Temple and Schur bounds for Fe₄ as a sulfide-bridged cubane

Sites 1, 2, 4 are Fe³⁺ (s = 5/2); site 3 is Fe²⁺ (s = 2). H = Σ J Sᵢ·Sⱼ over 6 bonds (model values, cm⁻¹):
J = 350 on 1–2
J = 300 on 1–4, 2–4
J = 250 on 3–4
J = 200 on 1–3, 2–3
Bound E(S), the lowest energy of total spin S, and find the ground state's spin.

Bounds are rounded outwards (lower ones down, upper ones up), and the terms of Schur's sum are rounded up. Errors and differences come from the printed numbers.

With S(…) summing spins, H is H₀ = 350 S₁·S₂ + 300 S(1,2)·S₄ + 200 S(1,2,4)·S₃ plus V = 50 S₃·S₄. If S(1,2) and S(1,2,4) have spins a and b, H₀ has Kambe's levels ε = 25 a(a+1) + 50 b(b+1) + 100 S(S+1) − 4975. Also 50 S₃·S₄ ≥ −50×2×(5/2 + 1) = −350.

By Weyl, a sector's nth level is at least its nth ε − 350; ρ is this bound for n = 2. Its first Kambe state has ⟨H⟩ = η ≥ E, where each bond of V adds J × projection factors × the dot product of the groups it joins. V's squared elements w to other states follow from 6j symbols, and only nonzero ones are listed. Temple gives E ≥ η − Σw/(ρ − η) if η < ρ. The Schur complement gives E ≥ L if L < ρ and Σ w/(ε − 350 − L) ≤ η − L.

S = 1/2, 10 multiplets: (a, b) = (1, 3/2) at ε = −4662.5, (2, 3/2) at −4562.5, (0, 5/2) at −4462.5, (3, 3/2) at −4412.5, …
  η = −4662.5 + 50×(7/5)×(−9/2) = −4977.5, and ρ = −4912.5.
  To (1, 5/2) at −4412.5: w = 50²×14/25 = 1400
  Temple: E ≥ −4977.5 − 1400/65 ≥ −4999.04.
  Schur: L = −4983.83 works, as 1400/221.33 ≤ 6.326 ≤ 6.33.

S = 3/2, 17 multiplets: (a, b) = (2, 1/2) at ε = −4412.5, (1, 3/2) at −4362.5, (3, 1/2) at −4262.5, (2, 3/2) at −4262.5, …
  η = −4412.5 + 50×(7/3)×(−3/2) = −4587.5, and ρ = −4712.5.
  To (2, 3/2) at −4262.5: w = 50²×7 = 17500
  Temple fails, as η ≥ ρ.
  Schur: L = −4732.88 works, as 17500/120.38 ≤ 145.373 ≤ 145.38.

Diagonalization certifies −4982.8769 ≤ E(1/2) ≤ −4982.8768. Errors from that upper end, relative to η − E ≈ −4977.5 + 4982.8768 = 5.3768, with Schur and Ritz keeping the lowest Kambe states exactly:
  Weyl: ≥ −5012.5 (551%)
  Temple: ≥ −4999.04 (301%)
  1 to 3 states: ≥ −4983.83 (18%), ≤ −4977.5 (100%)
  5 states: ≥ −4982.8769 (<0.01%), ≤ −4982.8768 (<0.01%)

For other spins Weyl gives E(5/2) ≥ −4262.5 from (2, 1/2), E(7/2) ≥ −3512.5 from (1, 3/2), E(9/2) ≥ −2412.5 from (0, 5/2), and no less for the rest. So S = 1/2 is lowest, by between −4732.88 + 4982.8768 = 249.9968 and −4587.5 + 4982.8769 = 395.3769 cm⁻¹.